The order of the levels of the Lennard-Jones (12,4) potential

In the continuum in three dimensions, H = −∇² + V(r) (ħ = 1, mass ½), with V(r) = 30(1/(2r¹²) − 3/(2r⁴)). A level's label starts with its number of radial nodes plus one. In what order do the lowest levels come, and how short a proof does each step have?

Bounds are rounded outwards (lower ones down, upper ones up), and each staircase's heights away from the curve that it bounds, sometimes with an extra margin. Gaps between levels come from the printed numbers.

At a fixed energy ε, the reduced radial function obeys w″ = Qw, with Q = ℓ(ℓ + 1)/r² + (V − ε). By Sturm's theorem its zeros count the sector's levels below ε, and raising Q can only remove zeros. So a staircase above Q can prove that one level is below ε, and a staircase below Q that the next is above. The table lists consecutive levels from a validated integration, with the running number of states, not counting spin. It then gives the gap to the next level, between the middles of their intervals and relative to the lower one's binding energy, a separating ε, and the fewest steps found for the two staircases, with at most 60 each and round radii.

level | E between | states | gap | ε | steps
1s | −10.27 and −10.26 | 1 | 13% | – | none found
1p | −8.904 and −8.903 | 4 | 30% | – | none found
1d | −6.268 and −6.267 | 9 | 59% | −4 | 14 + 15
1f | −2.562 and −2.561 | 16 | 89% | −1 | 16 + 12
2s | −0.2930 and −0.2929 | 17 | 89% | – | none found
2p | −0.03263 and −0.03262 | 20 | – | – | –

On a step of height ±k², let a be k times its length. Then y = w′/w becomes k(y + k tanh a)/(k + y tanh a) for +k², and k(y − k tan a)/(k + y tan a) for −k². w starts at zero, and the last step adds a zero if it's entered with y < −k. A wall is an infinitely high step, which starts w at zero or ends the count. Each row gives the radius where a step ends, its height (proved in interval arithmetic), a, the new y and the zeros so far. The proof itself uses unrounded a and y.

For 1d < −4, Q = 15/r¹² − 45/r⁴ + 6/r² + 4, and a staircase above Q must give at least one zero:
r | height | a | y | zeros
0.74 | wall | – | ∞ | 0
0.81 | 421.2 | 1.437 | 22.98 | 0
0.86 | 96.7 | 0.4917 | 13.30 | 0
0.9 | 21.5 | 0.1855 | 9.273 | 0
0.95 | −4 | 0.1000 | 6.192 | 0
1.1 | −16.8 | 0.6148 | 1.596 | 0
1.15 | −14.3 | 0.1891 | 0.8069 | 0
1.2 | −11.8 | 0.1718 | 0.2027 | 0
1.25 | −9.5 | 0.1541 | −0.2733 | 0
1.35 | −5.8 | 0.2408 | −0.8895 | 0
1.45 | −3.1 | 0.1761 | −1.322 | 0
1.55 | −1.2 | 0.1095 | −1.663 | 0
1.8 | 1.6 | 0.3162 | −2.134 | 0
∞ | 4.3 | – | k ≈ 2.074 | 1

For 1f > −4, Q = 15/r¹² − 45/r⁴ + 12/r² + 4, and a staircase below Q must give no zeros:
r | height | a | y | zeros
0.77 | 241.5 | 11.97 | 15.54 | 0
0.81 | 105.7 | 0.4112 | 12.30 | 0
0.85 | 39.8 | 0.2523 | 9.354 | 0
0.89 | 8.1 | 0.1138 | 7.050 | 0
0.93 | −6.5 | 0.1020 | 5.292 | 0
1.1 | −14.3 | 0.6429 | 1.201 | 0
1.15 | −12.1 | 0.1739 | 0.5558 | 0
1.2 | −9.9 | 0.1573 | 0.05517 | 0
1.25 | −7.7 | 0.1387 | −0.3314 | 0
1.3 | −5.8 | 0.1204 | −0.6334 | 0
1.35 | −4.1 | 0.1012 | −0.8666 | 0
1.45 | −2.6 | 0.1612 | −1.237 | 0
1.55 | −0.4 | 0.06325 | −1.458 | 0
1.75 | 1.2 | 0.2191 | −1.713 | 0
∞ | 3.1 | – | k ≈ 1.761 | 0

For 1f < −1, Q = 15/r¹² − 45/r⁴ + 12/r² + 1, and a staircase above Q must give at least one zero:
r | height | a | y | zeros
0.74 | wall | – | ∞ | 0
0.8 | 429.2 | 1.243 | 24.48 | 0
0.85 | 128.2 | 0.5661 | 14.37 | 0
0.89 | 36.9 | 0.2430 | 10.11 | 0
0.93 | 5.2 | 0.09121 | 7.354 | 0
0.97 | −9.4 | 0.1226 | 5.384 | 0
1.1 | −15 | 0.5035 | 1.841 | 0
1.15 | −12.8 | 0.1789 | 1.092 | 0
1.2 | −10.6 | 0.1628 | 0.5286 | 0
1.25 | −8.7 | 0.1475 | 0.08808 | 0
1.3 | −7 | 0.1323 | −0.2628 | 0
1.4 | −4.3 | 0.2074 | −0.7182 | 0
1.5 | −2.4 | 0.1549 | −1.035 | 0
1.65 | −0.6 | 0.1162 | −1.334 | 0
2 | 1.2 | 0.3834 | −1.681 | 0
∞ | 1.9 | – | k ≈ 1.378 | 1

For 2s > −1, Q = 15/r¹² − 45/r⁴ + 1, and a staircase below Q must give at most one zero:
r | height | a | y | zeros
0.79 | 139.3 | 9.324 | 11.80 | 0
0.87 | 2.2 | 0.1187 | 6.175 | 0
1.15 | −29.1 | 1.510 | −4.167 | 0
1.45 | −22 | 1.407 | 7.437 | 1
1.6 | −9.1 | 0.4525 | 2.716 | 1
1.75 | −5.9 | 0.3643 | 1.254 | 1
1.9 | −3.8 | 0.2924 | 0.5593 | 1
2.05 | −2.5 | 0.2372 | 0.1632 | 1
2.25 | −1.6 | 0.2530 | −0.1586 | 1
2.55 | −0.8 | 0.2683 | −0.4252 | 1
3.1 | −0.1 | 0.1739 | −0.6295 | 1
∞ | 0.5 | – | k ≈ 0.7071 | 1